Stretching zero-point energy of bromoethane

Consider the 7 bonds of bromoethane (SMILES CCBr), leaving out all other motion: 1 is C–Br (1.975 Å, a = 1.56 Å⁻¹); 2 is C–C (1.516 Å, a = 1.75 Å⁻¹); 3 and 4 are C–H (1.098 Å, a = 1.95 Å⁻¹); 5 and 6 are C–H (1.100 Å, a = 1.93 Å⁻¹); 7 is C–H (1.104 Å, a = 1.94 Å⁻¹). With Δrᵢ a bond's extension and aᵢ its Morse parameter, let xᵢ = aᵢΔrᵢ ∈ ℝ, pᵢ = −i∂/∂xᵢ and yᵢ = 1 − exp(−xᵢ). Wilson's kinetic matrix and B3LYP/def2-SVP force constants, rounded and without couplings under 0.4%, give symmetric matrices g and f. In cm⁻¹, H = p·gp + y·fy, with

p·gp = 3.94p₁² + 8.6p₂² + 68.9(p₃² + p₄²) + 67.5(p₅² + p₆²) + 68.2p₇² − 2.9p₁p₂ − 2.2(p₁p₃ + p₁p₄) − 3.7(p₂p₃ + p₂p₄) − 3.5(p₂p₅ + p₂p₆ + p₃p₄) − 3.2p₂p₇ − 3.3(p₅p₆ + p₅p₇ + p₆p₇),
y·fy = 26200y₁² + 38200y₂² + 35700(y₃² + y₄²) + 36000(y₅² + y₆²) + 34800y₇² + 4200y₁y₂ + 640(y₁y₃ + y₁y₄) + 990(y₂y₃ + y₂y₄) + 980(y₂y₅ + y₂y₆) + 1200y₂y₇ + 340y₃y₄ + 300(y₅y₆ + y₅y₇ + y₆y₇).

Bound its lowest eigenvalue E. All claims are about this model, not about experiment.

Bounds, including any figure marked "at least", are rounded outwards (lower ones down, upper ones up); within lower bounds, ε and d·η/2 are rounded up, and the bonds' energies down. The percentages below come from the printed numbers.

Uncoupled, each bond would be a Morse oscillator with energy √(gᵢᵢfᵢᵢ) − gᵢᵢ/4, in all 320.306 + 571.017 + 2·1551.128 + 2·1541.971 + 1523.521 = 8601.042. Since |2gᵢⱼpᵢpⱼ| ≤ ε(gᵢᵢpᵢ² + gⱼⱼpⱼ²) for ε = |gᵢⱼ|/√(gᵢᵢgⱼⱼ), and likewise for f, paying for the cross terms leaves the shares (0.616, 0.385, 0.831, 0.831, 0.877, 0.877, 0.883) of the gᵢᵢ and (0.911, 0.86, 0.97, 0.97, 0.976, 0.976, 0.973) of the fᵢᵢ. So E ≥ 240.07 + 328.97 + 2·1393.77 + 2·1427.4 + 1412.91 = 7624.29, and with one quantum in bond 1 the next level is at least 8100.81.

Completing a square with any vector field F(x) gives p·gp ≥ div F − F·g⁻¹F. Take F = N(y − η) for a matrix N with diagonal d, so that div F = Σdᵢ(1 − yᵢ), and put η = f⁻¹d/2. What remains is a quadratic form, and

E ≥ tr N − d·η/2 whenever f − Nᵀg⁻¹N ⪰ 0.

For N = diag(221, 378.4, 1479.8, 1479.8, 1484.4, 1484.4, 1471.9) that matrix has the pivots 12700, 19500, 2970, 2150, 2630, 1920, 1.76, and E ≥ 7999.7 − 77.11. The choice N = √(gf) makes the matrix vanish. Its trace is half the sum of the harmonic frequencies 613.8, 1132.9, 3038.1, 3104.1, 3127.5, 3149.0, 3168.7, which before their rounding is at least 8667.059. It has d = (312.75, 563.22, 1567.54, 1567.54, 1558.09, 1558.09, 1539.84) and η = (0.00499, 0.00564, 0.0217, 0.0217, 0.0214, 0.0214, 0.0218), whose unrounded values give d·η/2 ≤ 86.562.

From above, take the product of exp(−bᵢ(1 − mᵢ)xᵢ + bᵢyᵢ), with b = (81.55, 66.65, 22.76, 22.76, 23.09, 23.09, 22.59) and means ⟨y⟩ = m = (0.00514, 0.00576, 0.0217, 0.0217, 0.0214, 0.0214, 0.0219). Its energy is 4257.58 (kinetic) + 4258.37 (variances) + 86.73 (m·fm). Ritz's method multiplies it by polynomials in y. Each distance below is to the best opposite bound, 8580.497 or 8580.571, relative to the anharmonic correction 86.562.

method | bound | distance | time
N diagonal | ≥ 7922.59 | 760% | 40 ms
N on bonds that meet (31 entries) | ≥ 8578.7 | 2.2% | 50 ms
N full (49 entries) | ≥ 8580.497 | 0.085% | 30 ms
degree 0 (1 function) | ≤ 8602.7 | 26% | 60 ms
degree 2 (36 functions) | ≤ 8581.22 | 0.84% | 60 ms
degree 4 (330 functions) | ≤ 8580.589 | 0.11% | 70 ms
degree 6 (1716 functions) | ≤ 8580.571 | 0.085% | 100 ms

Temple's inequality cannot start, since 8100.81 is 480 below the trial energy. So 8580.497 ≤ E ≤ 8580.571 for bromoethane, and the uncoupled value is too high by at least 20.

Forcing some entries of N to zero, and maximizing its trace again, shows what the 5 kinds of pair with the largest |NᵢⱼNⱼᵢ| are worth; the loss is the fall in the lower bound. Couplings are relative to the geometric mean of the diagonal, and the correlation of the y's is the Ritz state's.

pairs | bonds | in g | in f | correlation | loss
(1,2) | C–Br, C–C | −0.249 | 0.066 | −0.157 | 84
(2,3) (2,4) | C–C, C–H | −0.076 | 0.013 | −0.040 | 81
(2,5) (2,6) | C–C, C–H | −0.073 | 0.013 | −0.039 | 73
(3,4) | C–H, C–H | −0.025 | 0.005 | −0.015 | 32
(5,6) | C–H, C–H | −0.024 | 0.004 | −0.014 | 32

For other masses, recalculate the full N, and the Ritz value at degree 6 with b and m adapted to the new g. A deuteron on bond 3 makes g₃₃ = 37.12 and 8169.155 ≤ E ≤ 8169.236. A deuteron on bond 5 makes g₅₅ = 36.37 and 8172.311 ≤ E ≤ 8172.390. A deuteron on bond 7 makes g₇₇ = 36.75 and 8177.425 ≤ E ≤ 8177.503. In this model deuterium therefore prefers bond 3 (C–H), by at least 3.0 cm⁻¹.

Gaps and ratios use the printed bounds unless stated. Intermediate decimals and uncertified values are each rounded from full precision. The final lower bound is that of the full N, kept to eight decimals.